Exactly solvable pieces for the spin-1/2 Heisenberg model on the bond-decorated Shastry–Sutherland lattice, J = (1, 1, 1)

Spins 1/2 sit on the infinite Shastry–Sutherland lattice with an extra site on every bond. Its 2D cell has 14 sites (A1 to A4, B1 to B8, C1, C2), and B6(0,−1) is B6 shifted by (0,−1) cells. Each cell's 20 bonds form three symmetry classes:
class 1, J₁ = 1: A1–B3, A1–B4, A2–B2, A2–B5, A3–B6(0,−1), A3–B8, A4–B1, A4–B7 (making three-site paths)
class 2, J₂ = 1: A1–B1, A1–B2, A2–B4(1,0), A2–B6, A3–B5, A3–B7, A4–B3(0,−1), A4–B8(−1,0) (making three-site paths)
class 3, J₃ = 1: A1–C1, A2–C2, A3–C1(1,−1), A4–C2 (making three-site paths)
H = Σ J Sᵢ·Sⱼ counts each bond once, with ħ = 1. Bound the ground-state energy per site, e.

Decimal bounds are rounded outwards (lower ones down, upper ones up). Gaps and percentages come from the printed numbers.

Let cₖ be the mean of ⟨S·S⟩ over class k. The classes have 4/7, 4/7 and 2/7 bonds per site, so e = (4/7)c₁ + (4/7)c₂ + (2/7)c₃. An operator inequality on a small piece, averaged over its symmetry copies, constrains c₁, c₂ and c₃ in any state. Minimizing e under such constraints gives a lower bound. A piece's sites are numbered as listed, and a sum of spins shares its letter with its quantum number.

Single bonds allow −3/4 ≤ c₁, c₂, c₃ ≤ 1/4, so e ≥ −15/14, with the optimum c = (−3/4, −3/4, −3/4).

Stars.
(a) On the five-arm star {A1, B1, B2, B3, B4, C1}, K = S₂+…+S₆ and T = S₁+K give S₁·K = (1/2)T(T+1) − (1/2)K(K+1) − 3/8, with minimum −7/4 at (K, T) = (5/2, 2) (next −5/4 at (3/2, 1), then −3/4 at (1/2, 0)). Its bonds 1–4, 1–5 (class 1), 1–2, 1–3 (class 2) and 1–6 (class 3) give 2c₁ + 2c₂ + c₃ ≥ −7/4, which the last optimum's −15/4 violates.
By (a), e = (2/7)(2c₁ + 2c₂ + c₃) ≥ −1/2, now at c = (−3/8, −1/4, −1/2).

Trial states give upper bounds.
Put B1, B2, B3, B4, B5, B6, B7, B8, C1 and C2 down and A1, A2, A3 and A4 up in every cell. Then 8 of 8, 8 of 8 and 4 of 4 bonds are antiparallel, so c = (−1/4, −1/4, −1/4) and e ≤ −5/14 < −0.3571.
On each antiparallel bond, with i up and j down, now apply exp(−2iθ SˣᵢSʸⱼ), and write s = sin θ, u = cos θ. These gates commute, and a partner of spin S shortens a site's mean spin by u^(2S). Summing 2S over a site's partners gives m = 5 (A1, A2, A3, A4) and 2 (B1, B2, B3, B4, B5, B6, B7, B8, C1, C2). With g = uᵐ⁻¹, a gated bond's ⟨S·S⟩ is multiplied by gᵢgⱼ + s(gᵢ + gⱼ):
  c₁ = −(1/4)u⁵ − (1/4)su − (1/4)su⁴
  c₂ = −(1/4)u⁵ − (1/4)su − (1/4)su⁴
  c₃ = −(1/4)u⁵ − (1/4)su − (1/4)su⁴
At s = 0.31, c ≈ (−0.3312, −0.3312, −0.3312) and e ≤ −0.4731.

Each row keeps the pieces above it, except in the last column. Gaps run from the exact fractions above to the −0.4731 of the gated state, relative to its magnitude.
pieces added | inequalities kept for these pieces (the strongest for each left side) | e ≥ | gap | e ≥ from these and single bonds
single bonds | 6 | −1.0715 | 126% | −1.0715
stars | 14 | −0.5000 | 5.7% | −0.5000
Of the inequalities kept in all rows together, 13 aren't printed above, as no bound in the table needs them.

So −0.5000 ≤ e ≤ −0.4731.

Varying J₂ alone also uses:
  2c₂ + c₃ ≥ −5/4, from equal weights on the three-arm star {A1, B1, B2, C1}
  2c₁ + c₃ ≥ −5/4, from equal weights on the three-arm star {A1, B3, B4, C1}
  2c₁ + 2c₂ ≥ −3/2, from equal weights on the four-arm star {A1, B1, B2, B3, B4}
The bound is then a broken line:
J₂ | optimal c | e ≥
0 to 1 | (−3/8, −1/4, −1/2) | −5/14 − (1/7)J₂
1 to 2 | (−1/4, −1/2, −1/4) | −3/14 − (2/7)J₂